A one-dimensional complex ABC with contact forces

The real line holds one particle A of mass 2 and charge −1, one particle B of mass 5 and charge −1 and one particle C of mass 2 and charge 6. H = Σpᵢ²/2mᵢ + Σgᵢⱼδ(xᵢ − xⱼ) over three pairs (ħ = 1), with the charges' products g(AB) = 1, g(AC) = −6 and g(BC) = −6. Is ABC stable, and where is the bottom E of its spectrum?

Decimal bounds, including those on the margin of stability, are rounded outwards (lower ones down, upper ones up). Percentages come from the printed bounds.

A pair of reduced mass μ has the cusp exp(−κ|x|), with κ = −μg: κ(AB) = −1 × 10/7 = −10/7, κ(AC) = 6 × 1 = 6 and κ(BC) = 6 × 10/7 = 60/7. So AC is bound at −½ × 6 × 6 = −18 and BC is bound at −½ × 60/7 × 6 = −180/7.

Hall–Post: the internal kinetic energy is the sum of the pairs' relative ones with weights (mᵢ + mⱼ)/9, and each weight divides that pair's energy. Dropping the AB repulsion leaves E ≥ −18/(4/9) − (180/7)/(7/9) = −7209/98 ≥ −73.5613.

Barta: E is at least the least Hψ/ψ of any positive ψ. The product ψ of the three cusps cancels every δ, and decays in each gap at the rate a = Σκ of the pairs spanning it. With vᵢ = −∂ᵢ ln ψ/mᵢ, the three orderings up to reflection have
ordering | a | v | Hψ/ψ = −Σ½mv² | probability
ABC | 32/7, 102/7 | −16/7, −2, 51/7 | −256/49 − 10 − 2601/49 = −3347/49 | 25/92
ACB | 32/7, 50/7 | −16/7, −9/7, 10/7 | −256/49 − 81/49 − 250/49 = −587/49 | 51/92
BAC | 50/7, 102/7 | −10/7, −26/7, 51/7 | −250/49 − 676/49 − 2601/49 = −3527/49 | 4/23
The least value, in BAC, proves E ≥ −3527/49 ≥ −71.9796. The probabilities go as 1/Πa, and averaging gives E ≤ −6073/161 ≤ −37.7204.

The v need not be a gradient. Squaring ∂ᵢ + mᵢvᵢ proves E ≥ −max Σ½mv² whenever the separation speeds of two neighbours, before and after their exchange, add up to at least −2g: −2 for AB, 12 for AC and 12 for BC. The optimum rounds to this, with v reversed and negated in mirror images.
ordering | v | Σ½mv²
ABC | −1.87, −1.62, 5.91 | 44.986
ACB | −4.89, −1.79, 2.68 | 45.0722
BAC | −0.98, −3.23, 5.67 | 44.9828
In ABC, for instance, AB has 0.25 − 2.25 = −2 with BAC and BC has 7.53 + 4.47 = 12 with ACB. Hence E ≥ −45.0722.

For an upper bound, let the rate in a gap depend freely on the two groups that it separates: a = 6.5 for A–BC, 9.5 for B–AC and 13.1 for C–AB.
ordering | probability, rounded to sum to 1 | v | Σ½mv² | contacts Σga
ABC | 0.3264 | −3.25, −1.32, 6.55 | 57.82 | 6.5 − 78.6 = −72.1
ACB | 0.4502 | −3.25, −1.5, 1.9 | 21.84 | −39 − 57 = −96
BAC | 0.2234 | −1.9, −1.8, 6.55 | 55.17 | 9.5 − 78.6 = −69.1
The unrounded entries give E ≤ −41.1594, and sums of 3, 8 and 24 such functions give −41.7502, −42.2078 and −42.2805 (0.79 s).

Against E ≤ −42.2805, relative gaps are 74% for Hall–Post, 70% for Barta and 6.5% for the unrounded v, whose bound is −45.0139 (10 ms). Dropping the AB repulsion lowers that to −48.398. Uncertified, the optimum's multipliers (and the trial state) give probability 0.334 (0.414) to ACB, 0.378 (0.350) to ABC and 0.288 (0.236) to BAC, while ⟨δ⟩ is 2.82 (3.91) for AB, 6.54 (6.07) for AC and 8.94 (8.68) for BC.

Thresholds are −180/7 for A + BC, −18 for B + AC and 0 for C + AB. So ABC is stable, by at least 16.5662 and at most 19.2997, against A + BC.